Ground state of 32 particles with the Riesz repulsion 1/r² in a 3D harmonic trap

32 identical classical particles move in 3 dimensions, each with the energy U = ρ²/2 at distance ρ from the centre. Each of the 496 pairs adds v = 1/r², with r the straight-line distance. Enclose the lowest energy E₀ over all configurations.

Bounds are rounded outwards (lower ones down, upper ones up). Gaps come from the printed bounds, and shares of the gap are rounded so that they add up.

The tangent in r² at r = 2.83 gives v ≥ 0.24972 − 0.015591r² (rounded outwards). As Σ_pairs r² ≤ 32 Σρ², each particle is left with U − 0.498912ρ² ≥ 0, and E₀ ≥ 123.8.

The best of 600 numerical descents (point group C1), with its particles grouped by ρ, and with distances and energies from the unrounded positions:
particles | ρ | nearest r | ΣU | Σv within
5 | 0.98 to 1.08 | 1.45 to 1.47 | 2.628 | 4.044
27 | 2.23 to 2.49 | 1.51 to 1.63 | 75.509 | 48.452
Pairs between rows add 25.642. The total, verified and rounded up, gives E₀ ≤ 156.28.

Let K(x, x′) = Σ_m K_m(ρ, ρ′) P_m(cos γ), with Legendre polynomials of the angle γ at the centre. If each K_m is a positive semidefinite form in a few functions of ρ, then Σ_ij K, with i = j included, is a sum of squares. Subtracting it and sharing the one-body terms among the pairs gives E₀ ≥ 496 min [v − 2K(x, x′) + W(x) + W(x′)] with W = [U − K(x, x)]/31. With functions adapted to the trial configuration above, a semidefinite program picks K at sampled positions, and the minimum is then bounded rigorously on small cells, and far out by the growth of U. Its dual, the relaxed optimum, is a pair distribution that no configuration need have. The table gives its (uncertified) particle count and mean ρ in zones cut midway between the rows above. Gaps are relative to 32a|v′(a)| = 26.3, with a = 1.56 the median nearest distance.
functions for m = 0, 1, … | relaxed optimum | lower bound | gap | seconds
3 1 1 1 | 21.62 at 1.53, 10.38 at 2.67 | 136.2 | 76% | 5.7
4 3 2 2 1 1 | 2.29 at 0.38, 29.71 at 2.22 | 152.61 | 14% | 6.7
5 3 3 2 2 2 1 1 | 5.47 at 1.08, 26.53 at 2.36 | 155.26 | 3.9% | 6.1
6 4 4 3 3 2 2 2 1 1 1 | 5.46 at 1.07, 26.54 at 2.37 | 155.96 | 1.2% | 6.8
7 5 5 4 4 3 3 3 2 2 2 1 1 | 5.48 at 1.07, 26.52 at 2.37 | 156.00 | 1.1% | 6.4

A harmonic costs nothing on a thin shell where its own sum vanishes. On the trial's largest row, the unrounded angles give Σ_ij P_m(cos γ) = 0.002, 0.02, 0.07, 0.11, 0.59, 0.16, 0.68, 5.81, 130.94, 69, 4.14, 11.64 for m = 1 to 12. Of the best kernel's gap of 0.28 (with shares from unrounded values), 21% is the trial's Σ_ij K, led by m = 5 (6%), m = 2 (4%) and m = 8 (4%). Passing from sampled positions to whole cells loses 14%, and the rest is pairs above the minimum.

The number n of particles with ρ < 1.6875 is 5 in the trial and 5.48 in the best kernel's relaxed optimum. Once n is fixed, pairs with two, one or no particles there can have separate minima. For n = 5 a new kernel gives 10 × 0.30795 + 135 × 0.31423 + 351 × 0.31491 ≥ 156.03. One more kernel is made for n = 0 to 4 together and one for n = 6 to 32 together (20 s in all), and each n takes the best bound from any kernel, the earlier ones included:
n | E, at least
0 to 2 | 156.31
3 | 156.22
4 | 156.11
5 to 6 | 156.03
7 | 156.08
8 | 156.14
9 | 156.20
10 | 156.27
11 to 32 | 156.34
Bounds above 156.28 rule out all but n = 3 to 10 for a ground state. In all, 156.03 ≤ E₀ ≤ 156.28, a gap of 0.95% against the tangent's 123%.